From DQG towards DQG+T1+T2, one inequality at a time: singlet AlB at 3.5 Å, (6e, 8o)

The bond is stretched from 2.08 to 3.5 Å. H is the Coulomb Hamiltonian of 6 electrons in the 8 natural orbitals of a ¹A₁ CASSCF/cc-pVTZ solution, with 6 inner orbitals (4 a₁, 1 b₁, 1 b₂) kept full. This finite model is defined by its integrals in double precision, and its lower bounds say nothing about the continuum.

Orbitals (C2v labels; main atomic weights):
1 (a₁): σ; Al 3s 75%, B 2s 21%
2 (a₁): σ*; B 2s 75%, Al 3s 21%
3 (a₁): σ; B 2p 52%, Al 3p 43%
4 (a₁): σ*; Al 3p 51%, B 2p 44%
5 (b₁), 6 (b₂): B 2pπ
7 (b₁), 8 (b₂): Al 3pπ

The determinant Φ with occupations |22200000⟩ lies at −266.3742 hartree. E is H's lowest singlet eigenvalue, in millihartree (mEh) from there, and −E will be called the correlation energy. Starting from the DQG lower bound, how much does each short violated inequality of type T1 or T2 buy?

Energy bounds are rounded outwards (lower ones down, upper ones up). The gaps and percentages that follow come from the printed numbers.

⟨H⟩ is linear in the one- and two-electron density matrices (the moments), so its minimum under conditions that every state obeys is a lower bound, here certified in interval arithmetic. The minimizing moments are called the optimum. With annihilators a, occupations n = a†a and their total N, ⟨B†B⟩ ≥ 0 for any linear combination B of monomials aa (D), a†a† (Q) or a†a (G). For aaa (T1) or a†aa (T2), the three-electron terms cancel in ⟨B†B + BB†⟩ ≥ 0. The moments are spin-invariant, and obey the sum rules ⟨X(N − 6)⟩ = ⟨XS_z⟩ = 0 for X = 1 or a†a.

Full CI (328 ¹A₁ functions) gives a state Ψ with the leading weights |22200000⟩ 0.785, |22020000⟩ 0.089, |20202000⟩ 0.012, |20200200⟩ 0.012, |12120000⟩ 0.0095, |21102000⟩ 0.0065 and occupations 1.912, 1.884, 1.743, 0.228, 0.062, 0.062, 0.054, 0.054. Ψ proves E ≤ −105.2045 and is numerically exact, so a lower bound's gap to that is its own slack. DQG gives E ≥ −114.93, a gap of 9.2% of the correlation energy, and DQG+T1+T2 gives E ≥ −105.2960 (0.087%, in 1.5 s). Each step below finds a few monomials that expose a violation in the last optimum, imposes the condition on all their combinations (a small block of its matrix), and minimizes again. Progress is given as a share of the way from DQG to DQG+T1+T2. Moments are uncertified, and those of the DQG optimum include the occupations 1.891, 1.854, 1.672, 0.230, 0.100, 0.100, 0.076, 0.076.

Step 1. The optimum violates T1 on orbitals 1, 3 [σ] and 4 [σ*]. For B = a₄↓a₃↑a₁↑ (braces are anticommutators), {B†, B} = n₁↑n₃↑n₄↓ + (1−n₁↑)(1−n₃↑)(1−n₄↓) = 1 − n₁↑ − n₃↑ − n₄↓ + n₁↑n₃↑ + n₁↑n₄↓ + n₃↑n₄↓ has the mean 0.002 in Ψ, but −0.009 in that optimum. Then E ≥ −114.89, up by 0.04, and 0.4% of the way.

Step 2. The optimum violates T1 on orbitals 1 [σ], 2 [σ*], 3 [σ] and 4 [σ*]. Take B₁ = a₄↓a₃↑a₂↑ and B₂ = a₄↓a₃↑a₁↑.
rounded mean of | Ψ | after step 1
{B₁†, B₁} = n₂↑n₃↑n₄↓ + (1−n₂↑)(1−n₃↑)(1−n₄↓) = 1 − n₂↑ − n₃↑ − n₄↓ + n₂↑n₃↑ + n₂↑n₄↓ + n₃↑n₄↓ | 0.007 | 0.017
{B₂†, B₂} = n₁↑n₃↑n₄↓ + (1−n₁↑)(1−n₃↑)(1−n₄↓) | 0.002 | 0.000
{B₁†, B₂} = [n₃↑n₄↓ − (1−n₃↑)(1−n₄↓)]a†₂↑a₁↑ = −(1 − n₃↑ − n₄↓)a†₂↑a₁↑ | −0.002 | −0.014
In the last column B₂ has a mean square of about zero, which by Cauchy–Schwarz leaves no room for such a cross term. For B = B₁ + B₂, ⟨B†B + BB†⟩ = 0.017 + 0.000 − 2×0.014 = −0.011, against 0.005 in Ψ. Then E ≥ −114.80, up by 0.09, and 1.3% of the way.

Step 3. The optimum violates T2 on orbitals 3 [σ], 4 [σ*], 6 [B 2pπ] and 8 [Al 3pπ]. Take B₁ = a†₃↓a₈↑a₆↑, B₂ = a†₈↓a₈↑a₃↑ and B₃ = a†₈↓a₈↑a₄↑.
rounded mean of | Ψ | after step 2
{B₁†, B₁} = (1−n₃↓)n₆↑n₈↑ + n₃↓(1−n₆↑)(1−n₈↑) = n₃↓ − n₃↓n₆↑ − n₃↓n₈↑ + n₆↑n₈↑ | 0.8323 | 0.8082
{B₂†, B₂} = n₃↑n₈↑(1−n₈↓) + (1−n₃↑)(1−n₈↑)n₈↓ | 0.0004 | 0.0051
{B₃†, B₃} = n₄↑n₈↑(1−n₈↓) + (1−n₄↑)(1−n₈↑)n₈↓ | 0.0004 | 0.0042
{B₁†, B₂} = −[n₈↑ + (1−n₈↑)]a†₆↑a†₈↓a₃↓a₃↑ = −a†₆↑a†₈↓a₃↓a₃↑ | 0.0027 | 0.0697
{B₁†, B₃} = [n₈↑ + (1−n₈↑)]a†₆↑a†₈↓a₄↑a₃↓ = a†₆↑a†₈↓a₄↑a₃↓ | −0.0002 | −0.0001
{B₂†, B₃} = [n₈↑(1−n₈↓) − (1−n₈↑)n₈↓]a†₃↑a₄↑ = (n₈↑ − n₈↓)a†₃↑a₄↑ | 0.0000 | −0.0053
For B = B₁ − 8B₂ − 5B₃, the last column gives ⟨B†B + BB†⟩ = 0.8082 + 64×0.0051 + 25×0.0042 − 16×0.0697 + 10×0.0001 − 80×0.0053 = −0.2986, against 0.8267 in Ψ. Then E ≥ −114.79, up by 0.01, and 1.5% of the way.

Step 4. The optimum violates T2 on orbitals 3 [σ], 4 [σ*] and 7 [Al 3pπ]. Take B₁ = a†₇↓a₇↑a₄↑ and B₂ = a†₄↓a₄↑a₃↑.
rounded mean of | Ψ | after step 3
{B₁†, B₁} = n₄↑n₇↑(1−n₇↓) + (1−n₄↑)(1−n₇↑)n₇↓ = n₇↓ + n₄↑n₇↑ − n₄↑n₇↓ − n₇↑n₇↓ | 0.0004 | 0.0037
{B₂†, B₂} = n₃↑n₄↑(1−n₄↓) + (1−n₃↑)(1−n₄↑)n₄↓ | 0.0007 | 0.0033
{B₁†, B₂} = −[n₄↑ + (1−n₄↑)]a†₄↓a†₇↑a₇↓a₃↑ = −a†₄↓a†₇↑a₇↓a₃↑ | 0.0000 | 0.0066
In the last column the cross term's size exceeds the Cauchy–Schwarz limit √(0.0037×0.0033) = 0.0035. For B = B₁ − B₂, ⟨B†B + BB†⟩ = 0.0037 + 0.0033 − 2×0.0066 = −0.0062, against 0.0011 in Ψ. Then E ≥ −114.77, up by 0.02, and 1.7% of the way.

Step 5. The optimum violates T2 on orbitals 3 [σ], 5 [B 2pπ] and 7 [Al 3pπ]. Take B₁ = a†₃↓a₇↑a₅↑ and B₂ = a†₇↓a₇↑a₃↑.
rounded mean of | Ψ | after step 4
{B₁†, B₁} = (1−n₃↓)n₅↑n₇↑ + n₃↓(1−n₅↑)(1−n₇↑) = n₃↓ − n₃↓n₅↑ − n₃↓n₇↑ + n₅↑n₇↑ | 0.832 | 0.817
{B₂†, B₂} = n₃↑n₇↑(1−n₇↓) + (1−n₃↑)(1−n₇↑)n₇↓ | 0.000 | 0.003
{B₁†, B₂} = −[n₇↑ + (1−n₇↑)]a†₅↑a†₇↓a₃↓a₃↑ = −a†₅↑a†₇↓a₃↓a₃↑ | 0.003 | 0.081
For B = B₁ − 7B₂, the last column gives ⟨B†B + BB†⟩ = 0.817 + 49×0.003 − 14×0.081 = −0.170, against 0.790 in Ψ. Then E ≥ −114.75, up by 0.02, and 1.9% of the way.

Step 6. The optimum violates T2 on orbitals 3 [σ], 4 [σ*], 5 [B 2pπ] and 7 [Al 3pπ]. Take B₁ = a†₇↓a₅↑a₄↑, B₂ = a†₇↓a₇↑a₄↑ and B₃ = a†₄↓a₄↑a₃↑.
rounded mean of | Ψ | after step 5
{B₁†, B₁} = n₄↑n₅↑(1−n₇↓) + (1−n₄↑)(1−n₅↑)n₇↓ = n₇↓ + n₄↑n₅↑ − n₄↑n₇↓ − n₅↑n₇↓ | 0.0263 | 0.0312
{B₂†, B₂} = n₄↑n₇↑(1−n₇↓) + (1−n₄↑)(1−n₇↑)n₇↓ | 0.0004 | 0.0049
{B₃†, B₃} = n₃↑n₄↑(1−n₄↓) + (1−n₃↑)(1−n₄↑)n₄↓ | 0.0007 | 0.0036
{B₁†, B₂} = [n₄↑(1−n₇↓) − (1−n₄↑)n₇↓]a†₅↑a₇↑ = (n₄↑ − n₇↓)a†₅↑a₇↑ | −0.0022 | −0.0106
{B₁†, B₃} = −[n₄↑ + (1−n₄↑)]a†₄↓a†₅↑a₇↓a₃↑ = −a†₄↓a†₅↑a₇↓a₃↑ | 0.0001 | 0.0046
{B₂†, B₃} = −[n₄↑ + (1−n₄↑)]a†₄↓a†₇↑a₇↓a₃↑ = −a†₄↓a†₇↑a₇↓a₃↑ | 0.0000 | 0.0042
For B = B₁ + 2B₂ − 2B₃, the last column gives ⟨B†B + BB†⟩ = 0.0312 + 4×0.0049 + 4×0.0036 − 4×0.0106 − 4×0.0046 − 8×0.0042 = −0.0292, against 0.0215 in Ψ. Then E ≥ −114.73, up by 0.02, and 2.1% of the way.

Step 7. The optimum violates T2 on orbitals 4 [σ*], 6 [B 2pπ] and 8 [Al 3pπ]. Take B₁ = a†₄↓a₈↑a₄↑ and B₂ = a†₈↓a₈↑a₆↑.
rounded mean of | Ψ | after step 6
{B₁†, B₁} = n₄↑(1−n₄↓)n₈↑ + (1−n₄↑)n₄↓(1−n₈↑) = n₄↓ − n₄↑n₄↓ + n₄↑n₈↑ − n₄↓n₈↑ | 0.0007 | 0.0010
{B₂†, B₂} = n₆↑n₈↑(1−n₈↓) + (1−n₆↑)(1−n₈↑)n₈↓ | 0.0000 | −0.0007
{B₁†, B₂} = [n₈↑ + (1−n₈↑)]a†₄↑a†₈↓a₆↑a₄↓ = a†₄↑a†₈↓a₆↑a₄↓ | 0.0000 | −0.0028
The last column's −0.0007 for B₂ is already impossible, and the cross term makes it worse. For B = B₁ + B₂, ⟨B†B + BB†⟩ = 0.0010 − 0.0007 − 2×0.0028 = −0.0053, against 0.0007 in Ψ. Then E ≥ −114.73, with no visible gain.

Step 8. The optimum violates T2 on orbitals 3 [σ], 4 [σ*], 6 [B 2pπ] and 8 [Al 3pπ]. Take B₁ = a†₈↓a₆↑a₄↑, B₂ = a†₈↓a₈↑a₄↑ and B₃ = a†₄↓a₄↑a₃↑.
rounded mean of | Ψ | after step 7
{B₁†, B₁} = n₄↑n₆↑(1−n₈↓) + (1−n₄↑)(1−n₆↑)n₈↓ = n₈↓ + n₄↑n₆↑ − n₄↑n₈↓ − n₆↑n₈↓ | 0.0263 | 0.0354
{B₂†, B₂} = n₄↑n₈↑(1−n₈↓) + (1−n₄↑)(1−n₈↑)n₈↓ | 0.0004 | 0.0047
{B₃†, B₃} = n₃↑n₄↑(1−n₄↓) + (1−n₃↑)(1−n₄↑)n₄↓ | 0.0007 | 0.0036
{B₁†, B₂} = [n₄↑(1−n₈↓) − (1−n₄↑)n₈↓]a†₆↑a₈↑ = (n₄↑ − n₈↓)a†₆↑a₈↑ | −0.0022 | −0.0093
{B₁†, B₃} = −[n₄↑ + (1−n₄↑)]a†₄↓a†₆↑a₈↓a₃↑ = −a†₄↓a†₆↑a₈↓a₃↑ | 0.0001 | 0.0042
{B₂†, B₃} = −[n₄↑ + (1−n₄↑)]a†₄↓a†₈↑a₈↓a₃↑ = −a†₄↓a†₈↑a₈↓a₃↑ | 0.0000 | 0.0050
For B = B₁ + 2B₂ − 2B₃, the last column gives ⟨B†B + BB†⟩ = 0.0354 + 4×0.0047 + 4×0.0036 − 4×0.0093 − 4×0.0042 − 8×0.0050 = −0.0254, against 0.0215 in Ψ. Then E ≥ −114.70, up by 0.03, and 2.4% of the way.

Some later steps, taken in the same way:
step | type | the block's lowest eigenvalue | E ≥ | of the way | gap over −E
10 | T2 | −0.0063 | −114.35 | 6.0% | 8.7%
15 | T2 | −0.0015 | −114.05 | 9.1% | 8.4%
20 | T2 | −0.0024 | −114.00 | 9.7% | 8.4%
30 | T2 | −0.00065 | −113.89 | 11% | 8.3%
40 | T2 | −0.00093 | −113.84 | 11% | 8.2%

At step 10, withdrawing the block of step 1, 2, 3, 4, 5, 6, 7 or 8 would cost under 0.01, 0.03, 0.04, under 0.01, 0.01, 0.06, under 0.01 or 0.03 mEh. After step 40, the whole matrices still have an eigenvalue of −0.013 in T1 and −0.023 in T2.